Five particles of charge −1 and one of charge 3 in a parabolic dot, at coupling 0.083

In the 3D continuum and in oscillator units, H = Σ (pᵢ² + rᵢ²)/2 + 0.083Σ qᵢqⱼ/rᵢⱼ, with each pair counted once, q = −1 for five particles and q = 3 for one, and no exchange symmetry imposed. Bound the lowest energy E.

Final and intermediate bounds are rounded outwards (lower ones down, upper ones up). Gaps come from the printed numbers.

1. Hall and Post's identity. Σ pᵢ² = ((Σ pᵢ)² + Σ (pᵢ − pⱼ)²)/6, and the same holds for positions. A pair has r = rᵢⱼ, −i∇ = (pᵢ − pⱼ)/2 and g = 3qᵢqⱼ times the coupling. H is the centre of mass, at 3/2, plus 1/3 of a sum over pairs of h = −∇² + r²/4 + g/r, with g = 0.249 for ten −− pairs and −0.747 for five +− pairs. Replacing each h by its lowest level bounds E from below. That is an s level, so only s levels count here. At g = 0 the first two are 3/2 and 7/2. In the first, ⟨1/r⟩ = √(2/π), which is between 0.79788 and 0.79789, ⟨r⟩ is twice that, and 1/r has the variance 1 − 2/π < 0.3634.

2. Shared kinetic energy and Bazley. An attraction can take a share t of the kinetic energy, which makes a hydrogen atom at −g²/(4t) and leaves an oscillator scaled by √(1 − t). By Cauchy–Schwarz, a repulsion lifts the lowest level by at least g/⟨r⟩, up to the next s level (Bazley).
g = 0.249: h ≥ 1.5 + min(0.249/(2·0.79789), 2) ≥ 1.65603
g = −0.747: h ≥ 1.5·√0.6 − 0.747²/(4·0.4) ≥ 0.81313
So E ≥ 3/2 + (10/3)·1.65603 + (5/3)·0.81313 ≥ 8.3753.

3. Temple's inequality. In the ground state at g = 0, h has the mean 3/2 + g√(2/π) and the variance g²(1 − 2/π). If the mean is below the second s level, the lowest is at least mean − variance/(second − mean). A repulsion only raises levels, and for an attraction, Weyl's inequality bounds the second s level by the oscillator's second plus the atom's first.
g = 0.249: the second s level is at least 3.5, and the mean is between 1.69867 and 1.69868, so h ≥ 1.69867 − 0.3634·0.249²/(3.5 − 1.69868) ≥ 1.68616.
g = −0.747: the second s level is at least 3.5·√0.74 − 0.747²/(4·0.26) ≥ 2.474, and the mean is between 0.90398 and 0.90399, so h ≥ 0.90398 − 0.3634·0.747²/(2.474 − 0.90399) ≥ 0.77482, and step 2's value stays.
So E ≥ 3/2 + (10/3)·1.68616 + (5/3)·0.81313 ≥ 8.4757.

4. A squeezed Gaussian. Any state's mean energy bounds E from above. Take the ground state without charges, and multiply the variance of each relative (Jacobi) mode by some u, which makes its energy 0.75(u + 1/u). A pair whose variance is multiplied by s has ⟨1/r⟩ = √(2/π)/√s. A like pair has its group's factor. The variance of a +− pair comes from each particle's offset from its group's centre, with the share (n − 1)/(2n) for a group of n, and the rest from the centres' separation. Take u = 1.02 for the four modes within the negative charges and 0.83 for the motion of one sign against the other. A +− pair's variance is then multiplied by 0.4·1.02 + 0.6·0.83 = 0.906.
The relative oscillators give 0.75·(4·(1.02 + 1/1.02) + 0.83 + 1/0.83) ≤ 7.52730, and the charges 0.083·√(2/π)·(10/√1.02 − 15/√0.906) ≤ −0.38790. So E ≤ 3/2 + 7.52730 − 0.38790 = 8.6394.

Result: 8.4757 ≤ E ≤ 8.6394. Relative to the attraction in the free ground state, 5·0.249·√(2/π) ≈ 0.993, the gaps are 26.6% (shared kinetic energy and Bazley) and 16.5% (Temple). So the charges lower the energy from 9.

Second case. H = Σ (pᵢ² + rᵢ²)/2 + 0.11Σ qᵢqⱼ/rᵢⱼ, with each pair counted once, q = −1 for five particles and q = 3 for one, and no exchange symmetry imposed.

1. Hall and Post's identity. H is the centre of mass, at 3/2, plus 1/3 of a sum over pairs of h = −∇² + r²/4 + g/r, with g = 0.33 for ten −− pairs and −0.99 for five +− pairs.

2. Shared kinetic energy and Bazley.
g = 0.33: h ≥ 1.5 + min(0.33/(2·0.79789), 2) ≥ 1.70679
g = −0.99: h ≥ 1.5·√0.5 − 0.99²/(4·0.5) ≥ 0.57061
So E ≥ 3/2 + (10/3)·1.70679 + (5/3)·0.57061 ≥ 8.1403.

3. Temple's inequality.
g = 0.33: the second s level is at least 3.5, and the mean is between 1.76330 and 1.76331, so h ≥ 1.76330 − 0.3634·0.33²/(3.5 − 1.76331) ≥ 1.74051.
g = −0.99: the second s level is at least 3.5·√0.66 − 0.99²/(4·0.34) ≥ 2.122, and the mean is between 0.71009 and 0.71010, so h ≥ 0.71009 − 0.3634·0.99²/(2.122 − 0.71010) ≥ 0.45782, and step 2's value stays.
So E ≥ 3/2 + (10/3)·1.74051 + (5/3)·0.57061 ≥ 8.2527.

4. A squeezed Gaussian. Take u = 1.02 for the four modes within the negative charges and 0.78 for the motion of one sign against the other. A +− pair's variance is then multiplied by 0.4·1.02 + 0.6·0.78 = 0.876.
The relative oscillators give 0.75·(4·(1.02 + 1/1.02) + 0.78 + 1/0.78) ≤ 7.54772, and the charges 0.11·√(2/π)·(10/√1.02 − 15/√0.876) ≤ −0.53757. So E ≤ 3/2 + 7.54772 − 0.53757 ≤ 8.5102.

Result: 8.2527 ≤ E ≤ 8.5102. Relative to the attraction in the free ground state, 5·0.33·√(2/π) ≈ 1.32, the gaps are 28.0% (shared kinetic energy and Bazley) and 19.5% (Temple). So the charges lower the energy from 9.

Third case. H = Σ (pᵢ² + rᵢ²)/2 + 0.16Σ qᵢqⱼ/rᵢⱼ, with each pair counted once, q = −1 for five particles and q = 3 for one, and no exchange symmetry imposed.

1. Hall and Post's identity. H is the centre of mass, at 3/2, plus 1/3 of a sum over pairs of h = −∇² + r²/4 + g/r, with g = 0.48 for ten −− pairs and −1.44 for five +− pairs.

2. Shared kinetic energy and Bazley.
g = 0.48: h ≥ 1.5 + min(0.48/(2·0.79789), 2) ≥ 1.8007
g = −1.44: h ≥ 1.5·√0.36 − 1.44²/(4·0.64) = 0.09
So E ≥ 3/2 + (10/3)·1.8007 + (5/3)·0.09 ≥ 7.652.

3. Temple's inequality.
g = 0.48: the second s level is at least 3.5, and the mean is between 1.8829 and 1.8830, so h ≥ 1.8829 − 0.3634·0.48²/(3.5 − 1.8830) ≥ 1.8311.
g = −1.44: the second s level is at least 3.5·√0.53 − 1.44²/(4·0.47) ≥ 1.445, and the mean is between 0.3510 and 0.3511, so h ≥ 0.3510 − 0.3634·1.44²/(1.445 − 0.3511) ≥ −0.3379, and step 2's value stays.
So E ≥ 3/2 + (10/3)·1.8311 + (5/3)·0.09 ≥ 7.753.

4. A squeezed Gaussian. Take u = 1 for the four modes within the negative charges and 0.7 for the motion of one sign against the other. A +− pair's variance is then multiplied by 0.4 + 0.6·0.7 = 0.82.
The relative oscillators give 0.75·(4·(1 + 1) + 0.7 + 1/0.7) ≤ 7.5965, and the charges 0.16·√(2/π)·(10 − 15/√0.82) ≤ −0.8380. So E ≤ 3/2 + 7.5965 − 0.8380 ≤ 8.259.

Result: 7.753 ≤ E ≤ 8.259. Relative to the attraction in the free ground state, 5·0.48·√(2/π) ≈ 1.91, the gaps are 31.8% (shared kinetic energy and Bazley) and 26.5% (Temple). So the charges lower the energy from 9.